A lower bound worked in full for nitrosamine (H₂NNO) with N1–N2 at 2.2 Å, (4e, 4o)

The model geometry is planar Cs, with these bond lengths in Å: N1–N2 1.32; N2–O 1.20; N1–H1 1.02; N1–H2 1.01. Angles: O–N2–N1 115°, H1–N1–N2 120°, H2–N1–N2 118°. Dihedral: H1–N1–N2–O 0°. From there N1–N2 is set to 2.2 Å, the pieces moving rigidly. H is the Coulomb Hamiltonian of 4 electrons in the 4 natural orbitals of a ¹A′ CASSCF/def2-SVP solution, with 10 inner orbitals (9 a′, 1 a″) kept full.

Orbitals (Cs labels; main atomic weights):
1 (a″): π(N2–O); O 2p 59%, N2 2p 40%
2 (a′): σ(N1–N2); N1 2p 43%, N2 2p 40%
3 (a′): σ*(N1–N2); N2 2p 45%, N1 2p 37%
4 (a″): π*(N2–O); N2 2p 58%, O 2p 40%

With E_pq = Σ_σ a†_pσ a_qσ, and leaving out the constant energy of the nuclei and inner orbitals, H = Σ h_pq E_pq + ½ Σ (pq|rs)(E_pq E_rs − δ_qr E_ps). The integrals below, rounded to whole millihartrees (mEh), define this finite model, whose lower bounds say nothing about the continuum. Those not related to them by permutation symmetry are zero.
h₁₁ = −1915, h₂₂ = −1539, h₃₃ = −1447, h₄₄ = −1605, h₁₄ = −32, h₂₃ = −219
(11|11) = 594, (22|22) = 467, (33|33) = 511, (44|44) = 637, (11|22) = 345, (11|33) = 380, (11|44) = 598, (22|33) = 480, (22|44) = 375, (33|44) = 417
(12|12) = 7, (13|13) = 9, (14|14) = 204, (23|23) = 203, (24|24) = 11, (34|34) = 15
(11|14) = −64, (11|23) = 138, (12|13) = 7, (12|24) = 5, (12|34) = 5, (13|24) = 5, (13|34) = 7, (14|22) = 56, (14|23) = 26, (14|33) = 66, (14|44) = −21, (22|23) = −32, (23|33) = −5, (23|44) = 157, (24|34) = 11

Enclose its lowest singlet energy E by a trial state and a certificate short enough to check.

Energy bounds are rounded outwards (lower ones down, upper ones up), and floors on eigenvalues and the certificate's constant are rounded down. Gaps come from the printed energies.

The determinant Φ with occupations |2200⟩ has E₀ = 2h₁₁ + 2h₂₂ + (11|11) + (22|22) + 4(11|22) − 2(12|12) = −4481. These orthogonal functions have its spin:
E₃₂²Φ/2, with coupling to Φ (23|23) = 203, lies −2h₂₂ + 2h₃₃ − (22|22) + (33|33) − 4(11|22) + 4(11|33) + 2(12|12) − 2(13|13) = 364 above it
E₄₁²Φ/2, with coupling to Φ (14|14) = 204, lies −2h₁₁ + 2h₄₄ − (11|11) + (44|44) − 4(11|22) + 4(22|44) + 2(12|12) − 2(24|24) = 775 above it
E₃₁²E₄₂²Φ/4, with coupling to Φ 0
On Φ and these, H − E₀ has the lower triangle [0; 203, 364; 204, 0, 775; 0, 204, 203, 1163]. The coefficients 1, −0.45, −0.25, 0.11 give E ≤ −4481 − 179.8412/1.2771 ≤ −4621.81. Full CI, which is numerically exact, gives E ≤ −4622.813, so the correlation energy E₀ − E is 141.813 mEh.

On 4 electrons, H is a sum over pairs of K = (h + h′)/3 + v, where h and h′ act on the pair's two electrons and v is their repulsion. A singlet has on average 3 singlet and 3 triplet pairs. Each costs at least K's lowest eigenvalue for its spin (the D condition). The normalized pair 11 has 2×(−1915)/3 + 594 = −682.7, and 12 has (−1915 − 1539)/3 + 345 ± 7. Here are K's blocks, as rounded lower triangles, each with a floor on its eigenvalues that was proved by exact elimination.
Singlet 11, 14, 22, 23, 33, 44: [−682.7; −105.6, −371.3; 7.0, 7.1, −559.0; 9.9, 10.0, −148.5, −312.3; 9.0, 9.9, 203.0, −110.3, −453.7; 204.0, −44.8, 11.0, 15.6, 15.0, −433.0] ≥ −808.9
Singlet 12, 13, 24, 34: [−799.3; 72.0, −731.7; 50.3, 31.0, −662.0; 31.0, 62.3, 95.0, −585.3] ≥ −850.6
Triplet 12, 13, 24, 34: [−813.3; 58.0, −749.7; −40.3, −21.0, −684.0; −21.0, −48.3, 73.0, −615.3] ≥ −852.6
Triplet 14: at least −779.4
Triplet 23: at least −718.4
So E ≥ −3×850.6 − 3×852.6 = −5109.6, a gap of 343% of the correlation energy.

Holes give the Q condition. The full shell has the Fock elements F₁₁ = −1915 + 594 + 2×345 − 7 + 2×380 − 9 + 2×598 − 204 = 1105, F₂₂ = −1539 + 467 + 2×345 − 7 + 2×480 − 203 + 2×375 − 11 = 1107, F₃₃ = −1447 + 511 + 2×380 − 9 + 2×480 − 203 + 2×417 − 15 = 1391, F₄₄ = −1605 + 637 + 2×598 − 204 + 2×375 − 11 + 2×417 − 15 = 1582, F₁₄ = 115 and F₂₃ = 316, and the energy tr(h + F) = −1321. Its 4 holes have −F for h and the same repulsion, and form 3 singlet and 3 triplet pairs.
Singlet 11, 14, 22, 23, 33, 44: [−142.7; −144.7, −93.7; 7.0, 7.1, −271.0; 9.9, 10.0, −194.2, −149.7; 9.0, 9.9, 203.0, −156.0, −416.3; 204.0, −83.9, 11.0, 15.6, 15.0, −417.7] ≥ −561.2
Singlet 12, 13, 24, 34: [−385.3; 39.7, −443.0; 22.7, 31.0, −510.3; 31.0, 34.7, 62.7, −559.0] ≥ −603.4
Triplet 12, 13, 24, 34: [−399.3; 25.7, −461.0; −12.7, −21.0, −532.3; −21.0, −20.7, 40.7, −589.0] ≥ −611.5
Triplet 14: at least −501.7
Triplet 23: at least −555.7
So E ≥ −1321 − 3×603.4 − 3×611.5 = −4965.7, a gap of 242%.

Subtracting squares first does better. Let γ_pq = ⟨E_pq⟩ and Γ_pq,rs = Σ_στ ⟨a†_pσ a†_qτ a_sτ a_rσ⟩ = Γ_qp,sr = Γ_rs,pq in a real state, so that ⟨H⟩ = Σ h_pq γ_pq + ½ Σ (pr|qs) Γ_pq,rs. ‖B‖² is ⟨B†B⟩ summed over any spin components, P†_pq = a†_p↑a†_q↓ + a†_q↑a†_p↓ (one term if p = q), and σ_pq = a†_p σ a_q with Pauli's matrices.
s₁ = ‖P†₂₂ − 0.58P†₂₃ + 0.42P†₃₃‖² = 1.8492 − 1.3364γ₂₂ − 0.5128γ₃₃ + 1.6472γ₂₃ + 0.5Γ₂₂,₂₂ + 0.3364Γ₂₃,₂₃ + 0.3364Γ₂₃,₃₂ + 0.0882Γ₃₃,₃₃ − 1.16Γ₂₂,₂₃ + 0.42Γ₂₂,₃₃ − 0.4872Γ₂₃,₃₃
s₂ = ‖P†₁₄ − 0.74P†₁₁ − 0.16P†₄₄‖² = 2.5732 − 1.5476γ₁₁ − 1.0256γ₄₄ + 1.8γ₁₄ + 0.2738Γ₁₁,₁₁ + Γ₁₄,₁₄ + Γ₁₄,₄₁ + 0.0128Γ₄₄,₄₄ − 1.48Γ₁₁,₁₄ + 0.1184Γ₁₁,₄₄ − 0.32Γ₁₄,₄₄
s₃ = ‖σ₁₄ − 0.26σ₄₁ − 0.01σ₂₂‖² = 0.2028γ₁₁ + 0.0003γ₂₂ + 3γ₄₄ − 2.1352Γ₁₄,₁₄ − 1.0676Γ₁₄,₄₁ − 0.0003Γ₂₂,₂₂ + 1.56Γ₁₁,₄₄ + 0.0296Γ₁₂,₂₄ + 0.0148Γ₁₂,₄₂
s₄ = ‖E₁₄ + 0.65E₂₃ + 0.37E₃₂ + 0.3E₄₁‖² = 0.09γ₁₁ + 0.1369γ₂₂ + 0.4225γ₃₃ + γ₄₄ + 1.09Γ₁₄,₄₁ + 0.5594Γ₂₃,₃₂ + 0.6Γ₁₁,₄₄ + 1.13Γ₁₂,₄₃ + 1.522Γ₁₃,₄₂ + 0.481Γ₂₂,₃₃
s₅ = ‖E₁₃ + 0.9E₁₂‖² = 0.81γ₂₂ + γ₃₃ + 1.8γ₂₃ + 0.81Γ₁₂,₂₁ + Γ₁₃,₃₁ + 1.8Γ₁₂,₃₁
s₆ = ‖E₁₄ + 0.26E₄₁ + 0.11E₃₃ + 0.09E₃₂‖² = 0.0676γ₁₁ + 0.0081γ₂₂ + 0.0121γ₃₃ + γ₄₄ + 0.0198γ₂₃ + 1.0676Γ₁₄,₄₁ + 0.0081Γ₂₃,₃₂ + 0.0121Γ₃₃,₃₃ + 0.52Γ₁₁,₄₄ + 0.18Γ₁₂,₄₃ + 0.0468Γ₁₃,₄₂ + 0.2772Γ₁₃,₄₃ + 0.0198Γ₂₃,₃₃
s₇ = ‖P†₁₁ + 0.78P†₁₄ + 0.29P†₄₄‖² = 2.3009 − 1.6084γ₁₁ − 0.6925γ₄₄ − 2.0124γ₁₄ + 0.5Γ₁₁,₁₁ + 0.6084Γ₁₄,₁₄ + 0.6084Γ₁₄,₄₁ + 0.04205Γ₄₄,₄₄ + 1.56Γ₁₁,₁₄ + 0.29Γ₁₁,₄₄ + 0.4524Γ₁₄,₄₄
s₈ = ‖P†₁₁ + 0.63P†₂₂‖² = 1.3969 − γ₁₁ − 0.3969γ₂₂ + 0.5Γ₁₁,₁₁ + 0.19845Γ₂₂,₂₂ + 0.63Γ₁₁,₂₂

In ⟨H⟩ − 223.6s₁ − 147s₂ − 63.3s₃ − 28s₄ − 6.4s₅ − 65s₆ − 8s₇ − 1.9s₈, these coefficients change:
constant: −1.8492×223.6 − 2.5732×147 − 2.3009×8 − 1.3969×1.9 ≥ −812.81
γ₁₁: −1915 + 1.5476×147 − 0.2028×63.3 − 0.09×28 − 0.0676×65 + 1.6084×8 + 1.9 ≈ −1692.49
γ₂₂: −1539 + 1.3364×223.6 − 0.0003×63.3 − 0.1369×28 − 0.81×6.4 − 0.0081×65 + 0.3969×1.9 ≈ −1248.99
γ₃₃: −1447 + 0.5128×223.6 − 0.4225×28 − 6.4 − 0.0121×65 ≈ −1351.35
γ₄₄: −1605 + 1.0256×147 − 3×63.3 − 28 − 65 + 0.6925×8 ≈ −1731.6
γ₁₄: −64 − 1.8×147 + 2.0124×8 ≈ −312.5
γ₂₃: −438 − 1.6472×223.6 − 1.8×6.4 − 0.0198×65 ≈ −819.12
Γ₁₁,₁₁: 297 − 0.2738×147 − 0.5×8 − 0.5×1.9 ≈ 251.8
Γ₁₂,₂₁: 7 − 0.81×6.4 ≈ 1.82
Γ₁₃,₃₁: 9 − 6.4 = 2.6
Γ₁₄,₁₄: 598 − 147 + 2.1352×63.3 − 0.6084×8 ≈ 581.29
Γ₁₄,₄₁: 204 − 147 + 1.0676×63.3 − 1.09×28 − 1.0676×65 − 0.6084×8 ≈ 19.8
Γ₂₂,₂₂: 233.5 − 0.5×223.6 + 0.0003×63.3 − 0.19845×1.9 ≈ 121.34
Γ₂₃,₂₃: 480 − 0.3364×223.6 ≈ 404.78
Γ₂₃,₃₂: 203 − 0.3364×223.6 − 0.5594×28 − 0.0081×65 ≈ 111.59
Γ₃₃,₃₃: 255.5 − 0.0882×223.6 − 0.0121×65 ≈ 234.99
Γ₄₄,₄₄: 318.5 − 0.0128×147 − 0.04205×8 ≈ 316.28
Γ₁₁,₁₄: −128 + 1.48×147 − 1.56×8 = 77.08
Γ₁₁,₂₂: 7 − 0.63×1.9 ≈ 5.8
Γ₁₁,₄₄: 204 − 0.1184×147 − 1.56×63.3 − 0.6×28 − 0.52×65 − 0.29×8 ≈ 34.93
Γ₁₂,₂₄: 10 − 0.0296×63.3 ≈ 8.13
Γ₁₂,₃₁: 14 − 1.8×6.4 = 2.48
Γ₁₂,₄₂: 112 − 0.0148×63.3 ≈ 111.06
Γ₁₂,₄₃: 52 − 1.13×28 − 0.18×65 = 8.66
Γ₁₃,₄₂: 52 − 1.522×28 − 0.0468×65 ≈ 6.34
Γ₁₃,₄₃: 132 − 0.2772×65 ≈ 113.98
Γ₁₄,₄₄: −42 + 0.32×147 − 0.4524×8 ≈ 1.42
Γ₂₂,₂₃: −64 + 1.16×223.6 ≈ 195.38
Γ₂₂,₃₃: 203 − 0.42×223.6 − 0.481×28 = 95.62
Γ₂₃,₃₃: −10 + 0.4872×223.6 − 0.0198×65 ≈ 97.65
Sharing each, unrounded, among its equal moments gives new integrals, and a new K.
Singlet 11, 14, 22, 23, 33, 44: [−624.72; −19.15, −540.27; 5.80, 7.07, −589.98; 9.90, 10.00, −54.92, −350.41; 9.00, 9.90, 95.62, −124.02, −430.92; 34.93, −72.65, 11.00, 15.56, 15.00, −521.83] ≥ −635.90
Singlet 12, 13, 24, 34: [−633.68; 2.72, −632.01; 7.51, 8.17, −607.53; 9.33, 11.91, 31.48, −595.65] ≥ −635.90
Triplet 12, 13, 24, 34: [−637.31; 0.24, −637.21; 0.62, 1.83, −629.53; 0.67, 2.09, 9.48, −625.65] ≥ −637.66
Triplet 14: at least −579.87
Triplet 23: at least −573.60
So E ≥ −812.81 − 3×635.90 − 3×637.66 = −4633.49, a gap of 7.5%, and with the short trial state −4633.49 ≤ E ≤ −4621.81.

What each square buys, with the weights optimized afresh each time:
square | E ≥ with those up to it | E ≥ with all but it
s₁ | −4985 | −4922
s₂ | −4833 | −4866
s₃ | −4703.7 | −4747.7
s₄ | −4666.5 | −4673.8
s₅ | −4651.1 | −4643.5
s₆ | −4643.2 | −4643.4
s₇ | −4634.4 | −4641.7
s₈ | −4633.1 | −4634.4

A semidefinite program over all squares of aa, a†a† and a†a (DQG) certifies −4624.582 (a gap of 1.2%, in 0.02 s). Adding T1 and T2′, the sums of two squares of cubic operators whose three-electron terms cancel, gives −4622.852 (a gap of 0.028%, in 0.06 s).